Is there a gap in a four-state chain with the moves 02 ↔ 11 and 12 ↔ 30?

Each site of an infinite chain has the states |0⟩, |1⟩, |2⟩, |3⟩, and H = Σhᵢ, where hᵢ acts on 2 consecutive sites as P₁ + P₂, with orthogonal projectors on
P₁: |02⟩ − 2|11⟩
P₂: 2|12⟩ + 3|30⟩
Bound Δ, the infimum of the positive spectrum over all finite defects and domain walls between zero-energy states.

All bounds are rounded outwards (lower ones down, upper ones up). The percentage width comes from the printed bounds, as does the percentage after “at least”, which is rounded down.

The moves conserve the count N(1) + 2N(2) + 3N(3). Up to period 3, the repeating patterns on which no term acts are 0, 2, 3, 01, 13, 23, 001, 031, 032, 132, 133, 223 and 233.

Upper bounds. H maps a finite defect in such patterns only to other shapes and positions of it, and any positive level among these is at least Δ (z is the Bloch phase per step, tried at ±1). A search of hundreds of defects for low levels gave these examples:
- …1313 0 222… and …3131 1 222… form a closed class, which travels in steps of 2. On it 65H = [[58,30−26z⁻¹], [30−26z,72]]. At z = −1 the lowest level is (65 − 7√65)/65 ≤ 0.1318.
- …333 021 000…, …333 111 000…, …333 102 000… and …333 1221 000… form a closed class, which stays in place. On it 65H = [[58,−26,0,30], [−26,104,−26,0], [0,−26,13,0], [30,0,0,20]]. Here there is 1 zero mode, and the next level is (65 − √3289)/65 ≤ 0.1177.
- …000 2221 000…, …000 11221 000…, …000 13021 000…, …000 13111 000… and …000 13102 000… form a closed class, which stays in place. On it 65H = [[13,−26,0,0,0], [−26,72,30,0,0], [0,30,58,−26,0], [0,0,−26,104,−26], [0,0,0,−26,13]]. Here there is 1 zero mode, and the next level is at most 0.08555, a root of 1625x⁴ − 6500x³ + 8085x² − 3170x + 216.
- …3131 02 000… reaches more than 1000 shapes. Keeping 3, 10, 40, 200, 1000 of them, always adding the narrowest neighbour (widths up to 3, 10, 40, 200, 1000), and minimizing ⟨H²⟩/⟨H⟩, which ignores zero modes, gives Δ ≤ 0.118, 0.0701, 0.0700, 0.0700, 0.0700.

On 3 sites, h₁+h₂ splits the strings on which it acts into connected classes:
002 011 (and 9 more with this spectrum): [[1,−2], [−2,4]]/5, eigenvalues 0, 1
021 102 111: [[1,0,−2], [0,1,−2], [−2,−2,8]]/5, eigenvalues 0, 1/5, 9/5
022 112 130: [[13,−26,0], [−26,72,30], [0,30,45]]/65, characteristic polynomial x(65x² − 130x + 49), eigenvalues 0, (65 − 4√65)/65, (65 + 4√65)/65
122 302 311: [[20,30,0], [30,58,−26], [0,−26,52]]/65, characteristic polynomial x(65x² − 130x + 56), eigenvalues 0, (65 − 3√65)/65, (65 + 3√65)/65

Lower bounds. Let εₘ be the least nonzero level of m consecutive terms with open ends. Terms more than 1 apart commute, so their products are ≥ 0, and ‖h‖ ≤ 1. Squaring the block and adding its translates, as Knabe did, then gives Δ ≥ (mεₘ − 1)/(m − 1), which no length below makes positive. More flexibly, a semidefinite program makes Σᵢⱼhᵢhⱼ/(m − |i − j|) − γΣhᵢ/m + Y⊗1 − 1⊗Y ≥ 0 on the block, where Y acts on the excited states of m − 1 terms, within each class of strings that they connect. Over all translates Y cancels and only distant products are missing, so H² ≥ γH and Δ ≥ γ.
m | largest matrix | εₘ ≥ | in the class of | unknowns in Y | γ | seconds
2 | 3 | 1/5 | 021 | 2 | fails (≈ −0.60) | 0.02
3 | 5 | 0.1176 | 1221 | 19 | fails (≈ −0.038) | 0.05
4 | 8 | 0.0855 | 02221 | 133 | 0.0414 | 1
5 | 13 | 0.0772 | 122221 | 824 | 0.0596 | 6

What mattered at m = 5. Each version of that inequality is limited by a worst block state (uncertified), whose products at distance 0, 1, … add up to about the best γ, in units of its energy. With Y = 0 it has 1, 7, 16, 43, 33% of its energy on successive terms, whereas Y forces equal shares.
version | % of its energy in the leading parts of h | products by distance | γ
Y = 0 | P₁: 82, P₂: 18 | 1.000, −1.153, ≈0, ≈0, ≈0 | none
no products beyond distance 1 | P₁: 100 | 1.000, −1.190 | none
full | P₁: 100 | 1.0000, −1.0685, 0.1282, ≈0, ≈0 | 0.0596

So 0.0596 ≤ Δ ≤ 0.0700, a width of 15% of the upper bound. The level ε₅ exceeds Δ by at least 10%.